Boundary terms in a cluster bound for the t–J model on the triangular tube at n = 8/9

Spin-½ electrons move on an infinite one-dimensional lattice with sites A, B and C in each cell, and the operators c are projected so that no site is doubly occupied. Each cell's bonds, with the far end's cell offset in brackets, are of two types:
  α (legs): A–A(1), B–B(1), C–C(1), with t = 1, J = 1
  β (rungs): A–B, A–C, B–C, with t = 1.5, J = 2.25
Each site has four bonds.

  H = Σ_bonds [−t T_ij + J(S_i·S_j − (1/4) n_i n_j)],

with T_ij = Σ_σ (c†_iσ c_jσ + h.c.), n_i = n_i↑ + n_i↓ and S_i the spin at i. There are n = 8/9 electrons per site, or 8/3 per cell, and e is the ground-state energy per site.

Take the cluster A0 B0 C0 A1 B1 C1 A2 B2, with sites numbered 1 to 8 in that order. Sites are named by position, so B1 is site B of cell 1. Which equalities between the means of equivalent operators raise its lower bound on e most, starting from equal weights?

Bounds are rounded outwards (lower ones down, upper ones up). Gaps and percentages come from the printed numbers.

Averaging a ground state over the lattice's symmetries keeps its energy and gives equivalent terms equal means. All sites are equivalent. So if a cluster operator h has the same total coefficient, for each type of term, as one cell of H − μ Σ n_i, then 3e − (8/3)μ = ⟨h⟩, which is at least the lowest level λ of h over all sectors of particle number and Sᶻ. Each bound has its own best μ, and a cluster's means refer to a mixture of the lowest states of h with the right density. The cluster has the bonds α 14 25 36 47 58, β 12 13 23 45 46 56 78. Equal weights give
  h = −0.6(T_14 + T_25 + T_36 + T_47 + T_58) − (9/14)(T_12 + T_13 + T_23 + T_45 + T_46 + T_56 + T_78) + 0.6(S_1·S_4 + S_2·S_5 + S_3·S_6 + S_4·S_7 + S_5·S_8) − 0.15(n_1 n_4 + n_2 n_5 + n_3 n_6 + n_4 n_7 + n_5 n_8) + (27/28)(S_1·S_2 + S_1·S_3 + S_2·S_3 + S_4·S_5 + S_4·S_6 + S_5·S_6 + S_7·S_8) − (27/112)(n_1 n_2 + n_1 n_3 + n_2 n_3 + n_4 n_5 + n_4 n_6 + n_5 n_6 + n_7 n_8) − μ[0.375(n_1 + n_2 + n_3 + n_4 + n_5 + n_6 + n_7 + n_8)],
and e ≥ −1.9528 at μ ≈ 0.79. The largest sector has 560 states. Some of the means that should agree are (uncertified)
  T_14 0.048, T_36 0.055, T_47 0.074;
  S_1·S_4 −0.307, S_3·S_6 −0.360, S_4·S_7 −0.171;
  n_1 n_4 0.764, n_3 n_6 0.749, n_4 n_7 0.855;
  T_12 0.282, T_13 0.280, T_45 0.248, T_46 0.272, T_78 −0.007;
  S_1·S_2 −0.286, S_1·S_3 −0.208, S_4·S_5 −0.259, S_4·S_6 −0.206, S_7·S_8 −0.678;
  n_1 n_2 0.706, n_1 n_3 0.707, n_4 n_5 0.733, n_4 n_6 0.712, n_7 n_8 0.979;
  n_1 0.852, n_3 0.852, n_4 0.866, n_6 0.845, n_7 0.989.

Upper bounds come from trial states. Uncorrelated sites, filled at random, have energy −52/81. A Fermi sea with one fixed spin direction on each site in a quadrupled cell (a net spin of 0.03 per site, densities that differ by up to 0.54 on equivalent sites) gives e ≤ −1.2493. Matrix-product states of bond dimension 16, 40 and 100 give e ≤ −1.7610, −1.7769 and −1.7793. A gap is the distance from a lower bound to −1.7793, relative to the energy −52/81 + 1.7793 ≈ 1.1373 gained over the uncorrelated sites.

If operators F and G are equivalent in the lattice, a multiple of F − G may be added to h, and the best one forces ⟨F⟩ = ⟨G⟩. Below, operators are averaged over the permutations generated by (1 2)(4 5)(7 8). For the five types of operator whose means disagree most, among simple ones on up to three orbitals, imposing just the most violated relation gives
  S_4·S_6 − S_7·S_8, with mean 0.472: e ≥ −1.8858;
  n_6 S_1·S_3 − n_4 S_7·S_8, with mean 0.408: e ≥ −1.8914;
  n_1 S_5·S_6 − n_6 S_7·S_8, with mean 0.399: e ≥ −1.8833;
  n_7 S_1·S_3 − n_1 S_7·S_8, with mean 0.370: e ≥ −1.9022;
  n_7 S_2·S_3 − n_3 S_7·S_8, with mean 0.370: e ≥ −1.9028.
Each step below makes such trials and keeps the best, reoptimizing all coefficients. An arrow is a translation, and ~ another symmetry.
step | F | G | their sites | ⟨F⟩, ⟨G⟩ before | both after | lower bound | its rise as a share of the starting gap
1 | n_1 S_5·S_6 | n_6 S_7·S_8 | A0 B1 C1 ~ C1 A2 B2 | −0.172, −0.571 | −0.201 | −1.8833 | 40%
2 | T_13 | T_45 | A0 C0 ~ A1 B1 | 0.349, 0.106 | 0.209 | −1.8754 | 4.6%
3 | S_4·S_5 | S_7·S_8 | A1 B1 → A2 B2 | −0.160, −0.310 | −0.242 | −1.8637 | 6.7%
4 | n_7 S_4·S_6 | n_4 S_1·S_2 | A2 A1 C1 ~ A1 A0 B0 | −0.191, −0.261 | −0.199 | −1.8620 | 1.0%
5 | n_7 T_58 | n_1 T_36 | A2 B1 B2 ~ A0 C0 C1 | 0.194, 0.145 | 0.175 | −1.8609 | 0.6%
6 | n_7 S_4·S_8 | n_1 S_2·S_4 | A2 A1 B2 ~ A0 B0 A1 | 0.093, 0.045 | 0.069 | −1.8576 | 1.9%
7 | n_7 T_12 | n_1 T_78 | A2 A0 B0 ~ A0 A2 B2 | 0.233, 0.180 | 0.210 | −1.8571 | 0.3%
8 | n_1 T_34 | n_4 T_67 | A0 C0 A1 → A1 C1 A2 | −0.054, −0.087 | −0.067 | −1.8557 | 0.8%
9 | n_1 S_4·S_6 | n_4 S_1·S_3 | A0 A1 C1 ~ A1 A0 C0 | −0.206, −0.227 | −0.218 | −1.8538 | 1.1%

At step 2 the largest mismatch, 0.277 between n_4 n_5 n_6 and n_1 n_2 n_3, would have gained 0.0047, against 0.0079 for the one kept. Steps 1, 4, 5, 6, 7, 8 and 9 bring in operators that h did not contain. Rounded to three decimals, the final certificate, at μ = 0.973, adds to h
  −0.03(n_1 S_5·S_6 − n_6 S_7·S_8) + 0.214(T_13 − T_45) + 0.785(S_4·S_5 − S_7·S_8) + 0.611(n_7 S_4·S_6 − n_4 S_1·S_2) + 0.265(n_7 T_58 − n_1 T_36) + 0.468(n_7 S_4·S_8 − n_1 S_2·S_4) + 0.095(n_7 T_12 − n_1 T_78) + 0.23(n_1 T_34 − n_4 T_67) + 0.579(n_1 S_4·S_6 − n_4 S_1·S_3).
With 0, 1, 2, … electrons the lowest levels are about 0.00, −2.40, −4.57, −5.81, −6.99, −7.76, −7.97, −8.156, −8.156. The proved minimum gives e ≥ [−8.1559 + 0.973 × 8/3]/3 ≥ −1.8538.

Optimizing the weights of H's terms imposes 22 relations and gives −1.8527. Whole families, with S_ij = ½ c†_i σ c_j + h.c. (σ being the Pauli matrices), add to that:
family | more relations | lower bound | share of that gap closed
+ n_k S_i·S_j | 67 | −1.8440 | 12%
+ S_k·S_ij | 67 | −1.8454 | 10%
+ S_i·S_j | 5 | −1.8504 | 3.1%
+ T_ij | 5 | −1.8518 | 1.2%
+ n_k T_ij | 67 | −1.8518 | 1.2%
+ the families on up to two orbitals together | 15 | −1.8503 | 3.3%
The single families' largest mismatches at the optimized weights are n_6 S_3·S_7 −0.006 against n_4 S_1·S_8 −0.039; S_4·S_23 0.023 against S_6·S_78 0.007; S_3·S_7 −0.005 against S_1·S_8 −0.037; T_48 −0.056 against T_67 −0.080; n_4 T_57 −0.056 against n_4 T_67 −0.080.
The families n_i n_j and n_k n_i n_j, with 27 relations in all, gain next to nothing alone and have no row.

The gap 0.0710 of the bound −1.8503 splits among the terms of H by the difference of their uncertified means:
term | coefficient per site | mean in the bound | in the best trial state | part of the gap
T_ij on α bonds | −1 | 0.1682 | 0.1177 | 0.051
S_i·S_j on α bonds | 1 | −0.2305 | −0.1928 | 0.038
n_i n_j on α bonds | −0.25 | 0.7778 | 0.7844 | −0.002
T_ij on β bonds | −1.5 | 0.2002 | 0.2046 | −0.007
S_i·S_j on β bonds | 2.25 | −0.2308 | −0.2348 | −0.009
n_i n_j on β bonds | −0.5625 | 0.7778 | 0.7780 | −0.0001

Result: −1.8440 ≤ e ≤ −1.7793, a gap of 5.7%. The lower bound comes from adding the family n_k S_i·S_j, by a separate certificate that is not shown. The best mean-field energy found, −1.2493, is too high by 0.5300 to 0.5947.